The curvature of the energy in N for the Bose–Hubbard model on a star with five arms

The bonds ⟨ij⟩ are 1–2, 1–3, 1–4, 1–5, 1–6. N bosons have H = −Σ t(bᵢ†bⱼ + bⱼ†bᵢ) + Σ U nᵢ(nᵢ − 1)/2. With E(N) the lowest eigenvalue, is G = E(N + 1) + E(N − 1) − 2E(N) positive?
  (a) N = 2; t = 1; U = −1
  (b) N = 2; t = 1; U = 8

Bounds are rounded outwards (lower ones down, upper ones up). Percentages come from the rounded numbers as printed.

(a) Take N = 1. Use the symmetric wavefunction ψ of the N positions, labelled by the sites' occupations. A hop from a site with n bosons then carries a factor n. No off-diagonal element is positive, so by Perron–Frobenius some ground state is nonnegative and has every symmetry. Up to the site permutations (2 3 4 5 6) and (2 3), the amplitudes (with their weights) are ψ₁ on 100000 (1), ψ₂ on 010000 (5). The weight w counts the configurations that share an amplitude, times N!/Π nᵢ!. H is symmetric for the squared norm Σ wψ², and ⟨H⟩ = Σ wψ(Hψ)/Σ wψ². On the amplitudes, H acts as
  (Hψ)₁ = −5ψ₂
  (Hψ)₂ = −ψ₁
For any positive ψ, the lowest level is a weighted average of the entry-by-entry ratios Hψ/ψ, as the overlap of ψ with that nonnegative ground state shows. So the least ratio is a lower bound (Barta), while ⟨H⟩ is an upper bound. ψ = (38, 17) gives Hψ = (−85, −38), with ratios of about −2.24, −2.24. The least gives E(1) ≥ −85/38 ≥ −2.2369, and ⟨H⟩ = (−3230 − 3230)/(1444 + 1445) = −6460/2889 ≤ −2.2360.

Take N = 2. The amplitudes (with their weights) are ψ₁ on 200000 (1), ψ₂ on 110000 (10), ψ₃ on 020000 (5), ψ₄ on 011000 (20). Now
  (Hψ)₁ = −ψ₁ − 10ψ₂
  (Hψ)₂ = −ψ₁ − ψ₃ − 4ψ₄
  (Hψ)₃ = −2ψ₂ − ψ₃
  (Hψ)₄ = −2ψ₂
ψ = (31, 12, 7, 5) gives Hψ = (−151, −58, −31, −24), with ratios of about −4.87, −4.83, −4.43, −4.8. The least gives E(2) ≥ −151/31 ≥ −4.8710, and ⟨H⟩ = (−4681 − 6960 − 1085 − 2400)/(961 + 1440 + 245 + 500) = −7563/1573 ≤ −4.8080.

Take N = 3. The amplitudes (with their weights) are ψ₁ on 300000 (1), ψ₂ on 210000 (15), ψ₃ on 120000 (15), ψ₄ on 111000 (60), ψ₅ on 030000 (5), ψ₆ on 021000 (60), ψ₇ on 011100 (60). Now
  (Hψ)₁ = −3ψ₁ − 15ψ₂
  (Hψ)₂ = −ψ₁ − ψ₂ − 2ψ₃ − 8ψ₄
  (Hψ)₃ = −2ψ₂ − ψ₃ − ψ₅ − 4ψ₆
  (Hψ)₄ = −2ψ₂ − 2ψ₆ − 3ψ₇
  (Hψ)₅ = −3ψ₃ − 3ψ₅
  (Hψ)₆ = −ψ₃ − 2ψ₄ − ψ₆
  (Hψ)₇ = −3ψ₄
ψ = (33, 11, 5, 4, 3, 2, 2) gives Hψ = (−264, −86, −38, −32, −24, −15, −12), with ratios of about −8, −7.82, −7.6, −8, −8, −7.5, −6. The least gives E(3) ≥ −8, and ⟨H⟩ = (−8712 − 14190 − 2850 − 7680 − 360 − 1800 − 1440)/(1089 + 1815 + 375 + 960 + 45 + 240 + 240) = −3086/397 ≤ −7.7732.

Hence G ≥ −8 − 2.2369 − 2·(−4.808) = −0.6209 and G ≤ −7.7732 − 2.236 − 2·(−4.871) = −0.2672, a range of 86% of the uncertified numerical value −0.413. So G < 0, and N = 2 minimizes E − μN at no chemical potential μ.

(b) Take N = 1. Up to the site permutations (2 3 4 5 6) and (2 3), the amplitudes (with their weights) are ψ₁ on 100000 (1), ψ₂ on 010000 (5). Now
  (Hψ)₁ = −5ψ₂
  (Hψ)₂ = −ψ₁
ψ = (38, 17) gives Hψ = (−85, −38), with ratios of about −2.24, −2.24. The least gives E(1) ≥ −85/38 ≥ −2.2369, and ⟨H⟩ = (−3230 − 3230)/(1444 + 1445) = −6460/2889 ≤ −2.2360.

Take N = 2. The amplitudes (with their weights) are ψ₁ on 200000 (1), ψ₂ on 110000 (10), ψ₃ on 020000 (5), ψ₄ on 011000 (20). Now
  (Hψ)₁ = 8ψ₁ − 10ψ₂
  (Hψ)₂ = −ψ₁ − ψ₃ − 4ψ₄
  (Hψ)₃ = −2ψ₂ + 8ψ₃
  (Hψ)₄ = −2ψ₂
ψ = (15, 17, 3, 10) gives Hψ = (−50, −58, −10, −34), with ratios of about −3.33, −3.41, −3.33, −3.4. The least gives E(2) ≥ −58/17 ≥ −3.4118, and ⟨H⟩ = (−750 − 9860 − 150 − 6800)/(225 + 2890 + 45 + 2000) = −439/129 ≤ −3.4031.

Take N = 3. The amplitudes (with their weights) are ψ₁ on 300000 (1), ψ₂ on 210000 (15), ψ₃ on 120000 (15), ψ₄ on 111000 (60), ψ₅ on 030000 (5), ψ₆ on 021000 (60), ψ₇ on 011100 (60). Now
  (Hψ)₁ = 24ψ₁ − 15ψ₂
  (Hψ)₂ = −ψ₁ + 8ψ₂ − 2ψ₃ − 8ψ₄
  (Hψ)₃ = −2ψ₂ + 8ψ₃ − ψ₅ − 4ψ₆
  (Hψ)₄ = −2ψ₂ − 2ψ₆ − 3ψ₇
  (Hψ)₅ = −3ψ₃ + 24ψ₅
  (Hψ)₆ = −ψ₃ − 2ψ₄ + 8ψ₆
  (Hψ)₇ = −3ψ₄
ψ = (15, 28, 8, 38, 1, 7, 28) gives Hψ = (−60, −111, −21, −154, 0, −28, −114), with ratios of about −4, −3.96, −2.625, −4.05, 0, −4, −4.07. The least gives E(3) ≥ −57/14 ≥ −4.0715, and ⟨H⟩ = (−900 − 46620 − 2520 − 351120 − 11760 − 191520)/(225 + 11760 + 960 + 86640 + 5 + 2940 + 47040) ≤ −4.0411.

Hence G ≥ −4.0715 − 2.2369 − 2·(−3.4031) = 0.4978 and G ≤ −4.0411 − 2.236 − 2·(−3.4118) = 0.5465, a range of 9.2% of the numerical value 0.528. So G > 0, and at any chemical potential μ strictly between −1.1662 and −0.6684, E − μN is lower at N = 2 than at 1 or 3.